Extended Bose–Hubbard model on the kagome lattice at fixed chemical potential: moment bootstrap

Each site of the infinite kagome lattice (corner-sharing triangles) holds any number of bosons, n = b†b. A site has 4 neighbours.
H = −Σ_⟨ij⟩ (b_i†b_j + h.c.) + 2 Σ_⟨ij⟩ n_i n_j + 10 Σ n_i(n_i − 1) − 7 Σ n_i.
Bound e, the lowest energy per site over all particle numbers.

Bounds and proved ranges are rounded outwards (lower ends down, upper ends up). Gaps come from the rounded bounds.

For a first lower bound, dropping (b_i − b_j)†(b_i − b_j) ≥ 0 and n_i n_j ≥ 0 from every bond leaves 10n(n − 1) − 11n on each site. For n = 0, 1, 2, … this convex function starts 0, −11, −2, 27, so e ≥ −11.

Trial states give the upper bounds −4.094 from a mean-field product with ⟨n⟩ = 0.71 and |⟨b⟩| = 0.62; −4.250 from a product of clusters of 3 sites.

The bootstrap works with the moments of a large periodic lattice's ground state, which stays a ground state when averaged over the space group, complex conjugation and the global phase. Let 1 be a neighbour of site 0, and average over the choices. Then
e = −7⟨n⟩ + 10⟨b†²b²⟩ − 4⟨b₀†b₁⟩ + 4⟨n₀n₁⟩.
Minimizing this under constraints that the ground state obeys gives a lower bound. For any operators O, the matrix ⟨O†O′⟩ is positive (positivity), and ⟨[H, O]⟩ = 0 (stationarity). As no O can lower the energy, the matrix G(O, O′) = ½⟨O†[H, O′] + O′†[H, O]⟩ is positive too (stability). For example,
G(b, b) = 7⟨n⟩ − 20⟨b†²b²⟩ + 4⟨b₀†b₁⟩ − 8⟨n₀n₁⟩
G(b†, b†) = −7 + 41⟨n⟩ + 20⟨b†²b²⟩ − 4⟨b₀†b₁⟩ + 8⟨n₀n₁⟩
G(n, n) = 4⟨b₀†b₁⟩
G(b², b²) = −6⟨b†²b²⟩ − 40⟨b†³b³⟩ + 8⟨b₀†²b₀b₁⟩ − 16⟨b₀†²b₁†b₀²b₁⟩
G(b†b², b†b²) = −13⟨b†²b²⟩ − 53⟨b†³b³⟩ − 20⟨b†⁴b⁴⟩ + 8⟨b₀†²b₀b₁⟩ − 8⟨b₀†²b₁†b₀²b₁⟩ + 4⟨b₀†³b₀²b₁⟩ − 8⟨b₀†³b₁†b₀³b₁⟩
G(b†², b†²) = 12 + 296⟨n⟩ + 246⟨b†²b²⟩ + 40⟨b†³b³⟩ − 16⟨b₀†b₁⟩ + 64⟨n₀n₁⟩ − 8⟨b₀†²b₀b₁⟩ + 16⟨b₀†²b₁†b₀²b₁⟩
G(b, b†b²) = −13⟨b†²b²⟩ − 20⟨b†³b³⟩ + 4⟨b₀†²b₀b₁⟩ − 8⟨b₀†²b₁†b₀²b₁⟩

The first rung is positivity for the operators 1, b₀², b₀³, and b, b† and n on site 0 and its 4 neighbours. Later rungs add stationarity and stability, which grow with the moments in use, and these groups of operators with their adjoints (not counting any that the first rung has):
hops (8 operators): b_i†b_j, n_j on bonds at site 0
far (44 operators): b within three steps
two-step (28 operators): b_i†b_k for two-step paths that contain site 0, other than the hops
cubics (42 operators): b_i, n_i b_i, n_i b_j, b_i†b_j² on the hops' bonds
pairs (17 operators): b_i², b_i b_j there
quartics (25 operators): b_i†²b_i², b_i†²b_i b_j, n_i n_j there
integers: ⟨O†(n₀ − m)(n₀ − m − 1)O′⟩ is positive, for m = 0…3 and O of degree 2 or less
Each dual certificate is checked in interval arithmetic. Its residual is controlled by a priori bounds ⟨b†ᵏbᵏ⟩ ≤ 1.6, 0.86, 0.29, 0.16, … for k = 1, 2, …, which follow from G(bᵏ, bᵏ) ≥ 0.

Each row keeps the earlier constraints. Where there was a choice, the first column shows the gap that each candidate would leave, and the best was taken. Gaps to −4.250 are relative to the size of the best trial state's hopping energy, which is 1.61.
gap if added | added | moments | largest matrix | e ≥ | gap | seconds (other candidates excluded)
– | first rung | 9 | 6 | −7.001 | 171% | 0.02
– | stationarity and stability | 26 | 6 | −7.001 | 171% | 0.02
hops 80%, far 171%, two-step 104%, cubics 42%, pairs 171%, quartics 171%, integers 160% | cubics | 72 | 26 | −4.928 | 42% | 0.04
hops 38%, far 38%, two-step 39%, pairs 39%, quartics 38%, integers 42% | hops | 101 | 26 | −4.856 | 38% | 0.05
far 34%, two-step 35%, pairs 36%, quartics 32%, integers 35% | quartics | 503 | 39 | −4.768 | 32% | 0.5
far 28%, two-step 26%, pairs 29%, integers 29% | two-step | 608 | 67 | −4.671 | 26% | 0.8
far 24%, pairs 23%, integers 23% | integers | 618 | 67 | −4.614 | 23% | 1
far 21%, pairs 23% | far | 1363 | 67 | −4.582 | 21% | 6
– | pairs | 1365 | 67 | −4.581 | 21% | 6
The last rung has 91 stationarity equations. Its gap is 39% without stability, 28% without quartics, 26% without hops, 24% without cubics, 24% without two-step, 23% without far and still 21% without any one of integers, stationarity or pairs.

Some optimal moments of the first and last rungs follow. They are uncertified, and quantities at an optimum use their unrounded values. Extremizing a moment on the last rung, with the energy held below the best trial state's, proves a range for it. A dash marks a first-rung moment that isn't in e, or a range that wasn't calculated.
moment | first rung | last rung | proved range
⟨n⟩ | 1.00 | 0.71 | 0.56 to 0.86
⟨b†²b²⟩ | 0.000 | 0.045 | 0.013 to 0.069
⟨b₀†b₁⟩ | 1.00 | 0.45 | 0.28 to 0.49
⟨n₀n₁⟩ | 1.000 | 0.443 | –
⟨b†³b³⟩ | – | 0.001 | –
At the last optimum, G(b, b†b²)² ≤ G(b, b) G(b†b², b†b²) reads 0.276² ≤ 2.36 × 0.180. The density is strictly between 0 and 1, which excludes a Mott insulator of integer filling. In all, −4.581 ≤ e ≤ −4.250. Fitted to the last rung's moments, the operator A ≈ b₀ + 3.51n₀b₀ − 0.5 Σ_j b_j + 0.062n₀ Σ_j b_j + 0.028 Σ_j n_j b_j has ⟨A†A⟩ = 0.0089 before rounding, against 0.71 for its first term alone, so its square is a nearly tight constraint.

With stationarity, stability, cubics, hops and quartics added, at other chemical potentials:
coefficient of Σ n | e ≥ | trial state's e | ⟨n⟩
3 | −0.21 | −0.04 | 0.04 to 0.27
−2 | −1.77 | −1.39 | 0.29 to 0.60
−12 | −8.96 | −8.41 | 0.75 to 1.04
−17 | −13.81 | −13.41 | 0.90 to 1.15